A sum of squares for the Hubbard model on a triangle with three tails

The operator cᵢσ removes an electron of spin σ, with nᵢσ = c†ᵢσcᵢσ and nᵢ = nᵢ↑ + nᵢ↓. Summing over both spins, over all sites and over the bonds 1–2, 1–3, 1–4, 2–3, 2–5, 3–6, H = −Σ t(c†ᵢσcⱼσ + h.c.) + Σ U nᵢ↑nᵢ↓. There are N particles. Enclose the lowest eigenvalue E₀ for
  t = 1 on 1–2, 1–3, 2–3 and −1 elsewhere; U = 2; N = 6

Bounds are rounded outwards (lower ones down, upper ones up). Percentages come from the rounded numbers as printed.

The aim is to write the energy as a constant plus squares A†A, whose means cannot be negative. H is unchanged by complex conjugation, ↑ ↔ ↓ and the site permutations (1 2 3)(4 5 6) and (1 2)(4 5). Average the ground state over the group that these generate, and write ≃ between operators that then have equal means. Then H ≃ −12c†₁↑c₂↑ + 12c†₁↑c₄↑ + 6n₁↑n₁↓ + 6n₄↑n₄↓. Take
  A₁ = 9c₁↑ − 5c₂↑ − 5c₃↑ + 9c₄↑ + 7n₁↓c₁↑
    A₁†A₁ = 81n₁↑ + 25n₂↑ + 25n₃↑ + 81n₄↑ + 175n₁↑n₁↓ − (45c†₁↑c₂↑ + 45c†₁↑c₃↑ − 81c†₁↑c₄↑ − 25c†₂↑c₃↑ + 45c†₂↑c₄↑ + 45c†₃↑c₄↑ + 35n₁↓c†₁↑c₂↑ + 35n₁↓c†₁↑c₃↑ − 63n₁↓c†₁↑c₄↑ + h.c.) ≃ 131n₁↑ + 81n₄↑ − 130c†₁↑c₂↑ + 162c†₁↑c₄↑ − 180c†₁↑c₅↑ + 175n₁↑n₁↓ − 140n₁↑c†₁↓c₂↓ + 126n₁↑c†₁↓c₄↓
  A₂ = 4c†₁↑ + 10c†₂↑ + 5c†₃↑ − 5c†₅↑ − 4n₂↓c†₂↑
    A₂†A₂ = 166 − 16n₁↑ − 100n₂↑ − 64n₂↓ − 25n₃↑ − 25n₅↑ + 64n₂↑n₂↓ − (40c†₁↑c₂↑ + 20c†₁↑c₃↑ − 20c†₁↑c₅↑ + 50c†₂↑c₃↑ − 50c†₂↑c₅↑ − 25c†₃↑c₅↑ − 16n₂↓c†₁↑c₂↑ − 20n₂↓c†₂↑c₃↑ + 20n₂↓c†₂↑c₅↑ + h.c.) ≃ 166 − 205n₁↑ − 25n₄↑ − 220c†₁↑c₂↑ + 100c†₁↑c₄↑ + 90c†₁↑c₅↑ + 64n₁↑n₁↓ + 72n₁↑c†₁↓c₂↓ − 40n₁↑c†₁↓c₄↓
  A₃ = 2n₃↑ − 2n₃↓ − 2n₆↓ + 2c†₃↑c₆↑ − 2c†₃↓c₆↓ − 2c†₆↑c₃↑ − 2c†₆↓c₃↓ − 5n₆↑n₆↓
    A₃†A₃ = 8n₃↑ + 8n₃↓ + 4n₆↑ + 8n₆↓ − 8n₃↑n₃↓ − 8n₃↑n₆↑ − 8n₃↑n₆↓ + 45n₆↑n₆↓ − 20n₃↑n₆↑n₆↓ + 20n₃↓n₆↑n₆↓ + (4c†₃↑c₆↑ + 8c†₃↓c₆↓ − 8n₃↑c†₃↓c₆↓ + 10n₆↑c†₃↓c₆↓ + 10n₆↓c†₃↑c₆↑ + h.c.) ≃ 16n₁↑ + 12n₄↑ + 24c†₁↑c₄↑ − 8n₁↑n₁↓ − 8n₁↑n₄↑ − 8n₁↑n₄↓ + 45n₄↑n₄↓ − 16n₁↑c†₁↓c₄↓ + 40n₄↑c†₁↓c₄↓
  A₄ = 2c†₃↓c†₆↑ + 5c†₆↑c†₆↓ (a Q condition, as squares of pairs c†c† are called)
    A₄†A₄ = 29 − 4n₃↓ − 29n₆↑ − 25n₆↓ + 4n₃↓n₆↑ + 25n₆↑n₆↓ + (10c†₃↓c₆↓ − 10n₆↑c†₃↓c₆↓ + h.c.) ≃ 29 − 4n₁↑ − 54n₄↑ + 20c†₁↑c₄↑ + 4n₁↑n₄↓ + 25n₄↑n₄↓ − 20n₄↑c†₁↓c₄↓
  (Σn − 6) ≃ −6 + 6n₁↑ + 6n₄↑, whose mean is 0
Let W = A₁†A₁ + 2A₂†A₂ + 3A₃†A₃ + 6A₄†A₄ + 43(Σn − 6), and compare it with the energy term by term:
operator | coefficient in W | in 48H
c†₁↑c₂↑ | −130 + 2·(−220) = −570 | −576
c†₁↑c₄↑ | 162 + 2·100 + 3·24 + 6·20 = 554 | 576
n₁↑n₁↓ | 175 + 2·64 + 3·(−8) = 279 | 288
n₄↑n₄↓ | 3·45 + 6·25 = 285 | 288
n₁↑ | 131 + 2·(−205) + 3·16 + 6·(−4) + 43·6 = 3 | 0
c†₁↑c₅↑ | −180 + 2·90 = 0 | 0
n₁↑c†₁↓c₂↓ | −140 + 2·72 = 4 | 0
n₄↑ | 81 + 2·(−25) + 3·12 + 6·(−54) + 43·6 = 1 | 0
n₁↑c†₁↓c₄↓ | 126 + 2·(−40) + 3·(−16) = −2 | 0
n₁↑n₄↓ | 3·(−8) + 6·4 = 0 | 0
n₄↑c†₁↓c₄↓ | 3·40 + 6·(−20) = 0 | 0
n₁↑n₄↑ | 3·(−8) = −24 | 0
1 | 2·166 + 6·29 + 43·(−6) = 248 | 0
So 48H ≃ W − 248 − 3n₁↑ − n₄↑ − 6c†₁↑c₂↑ + 22c†₁↑c₄↑ + 9n₁↑n₁↓ + 24n₁↑n₄↑ + 3n₄↑n₄↓ − 4n₁↑c†₁↓c₂↓ + 2n₁↑c†₁↓c₄↓. As ⟨W⟩ ≥ 0 and products of n's have means in [0, 1] and the other terms in [−½, ½], E₀ ≥ (−248 − 3 − 1 − 3 − 11 − 2 − 1)/48 = −269/48 ≥ −5.6042.

For an upper bound, fill the orthogonal orbitals (1, 2, 3, 1, −1, −2), (−2, −1, 0, 2, 0, −1) and (1, −2, 1, −1, 3, −2) with both spins. Then γᵢⱼ = ⟨c†ᵢcⱼ⟩ for one spin is the sum of vᵢvⱼ/|v|² over the orbitals v, so γ₁₁ = γ₂₂ = γ₃₃ = γ₄₄ = γ₅₅ = γ₆₆ = 1/2, γ₁₂ = γ₁₃ = γ₂₃ = 1/5, γ₁₄ = γ₂₅ = γ₃₆ = −2/5. By Wick's theorem, ⟨nᵢnⱼ⟩ = γᵢᵢγⱼⱼ − γᵢⱼ², without the last term for opposite spins, so ⟨n₁↑n₁↓⟩ = ⟨n₂↑n₂↓⟩ = ⟨n₃↑n₃↓⟩ = ⟨n₄↑n₄↓⟩ = ⟨n₅↑n₅↓⟩ = ⟨n₆↑n₆↓⟩ = 1/4. This gives −12·(1/5) + 12·(−2/5) = −36/5 from the hopping and 12·(1/4) = 3 from the interaction. So ⟨H⟩ = −21/5 = −4.2.

Hence −5.6042 ≤ E₀ ≤ −4.2, a gap of 20% of the energy that the trial state gains by hopping (7.2). Numerically (uncertified) E₀ ≈ −4.8386, so the lower bound has 55% of the slack.